Anticommutation bounds for Ising bonds with mixed axes on an 8-site fragment of the face-centred cubic lattice

With Pauli matrices X, Y, Z on 8 sites, H is the sum of
−2XᵢXⱼ on i–j = 1–4, 2–6, 5–8, 6–7
−ZᵢZⱼ on i–j = 1–3, 2–3, 3–4, 3–7, 5–6, 6–8
−3YᵢYⱼ on i–j = 2–7, 3–6
Bound its lowest eigenvalue E₀.

Bounds, including those on the stars' eigenvalues, are rounded outwards (lower ones down, upper ones up). Percentages come from the printed bounds.

The 12 terms alone give E₀ ≥ −4×2 − 6×1 − 2×3 = −20. If strings P anticommute in pairs, (Σ cP)² = Σ c². Split H into such groups, and add up their minima:
  −2X₁X₄ − Z₁Z₃ ≥ −√5
  −2X₂X₆ − Z₂Z₃ − 3Y₂Y₇ ≥ −√14
  −2X₅X₈ − Z₅Z₆ ≥ −√5
  −2X₆X₇ − Z₆Z₈ − 3Y₃Y₆ ≥ −√14
  −Z₃Z₄ ≥ −1
  −Z₃Z₇ ≥ −1
So E₀ ≥ −2×√5 − 2×√14 − 2×1 ≥ −13.956.

Halving some terms between two groups does better:
  −X₁X₄ − Z₁Z₃ ≥ −√2
  −X₁X₄ − Z₃Z₄ ≥ −√2
  −X₂X₆ − Z₂Z₃ − 1.5Y₃Y₆ ≥ −√4.25
  −X₂X₆ − Z₅Z₆ − 1.5Y₃Y₆ ≥ −√4.25
  −2X₅X₈ − Z₆Z₈ ≥ −√5
  −2X₆X₇ − Z₃Z₇ − 3Y₂Y₇ ≥ −√14
So E₀ ≥ −2×√2 − 2×√4.25 − √5 − √14 ≥ −12.930.

Or split H into stars, each with half of each of one site's bonds. Their lowest eigenvalues are at least −1.119 for {1,4,5,8}, −1.871 for {2,7}, −2.501 for {3} and −2.693 for {6}, so E₀ ≥ −13.412.

From above, take a stabilizer state with X₁X₄ = X₅X₈ = Y₂Y₇ = Y₃Y₆ = +1. The other 8 terms average 0, as each anticommutes with one of these (X₂X₆ with Y₂Y₇, X₆X₇ with Y₂Y₇, Z₁Z₃ with X₁X₄, Z₂Z₃ with Y₂Y₇, Z₃Z₄ with X₁X₄, Z₃Z₇ with Y₂Y₇, Z₅Z₆ with X₅X₈, Z₆Z₈ with X₅X₈). So E₀ ≤ −2×3 − 2×2 = −10.

Diagonalization certifies −12.28948 ≤ E₀ ≤ −12.28947. Relative to that upper bound, the groups are 5.2% off, the stars 9.1% and the stabilizer state 19%. A moment bound minimizes ⟨H⟩ requiring only ⟨O†O⟩ ≥ 0, for O in the span of 1 and:
  the 24 single Paulis (15 moments after symmetry): no gain over −20
  the 12 terms, knowing only which anticommute (Lovász): E₀ ≥ −12.864, 4.7% off
  the terms, with their true products (31 moments): E₀ ≥ −12.864, 4.7% off
  + all strings on a site or bond (96 moments): E₀ ≥ −12.604, 2.6% off
  + products of touching terms (109 moments, 0.1 s): E₀ ≥ −12.28951, <0.001% off
  + products of any two terms (189 moments, 0.2 s): E₀ ≥ −12.28948, <0.001% off

Uncertified means of each type of term:
term | Lovász | last relaxation | a ground state
XX | 0.677 | 0.720 | 0.720
ZZ | 0.491 | 0.355 | 0.355
YY | 0.749 | 0.734 | 0.734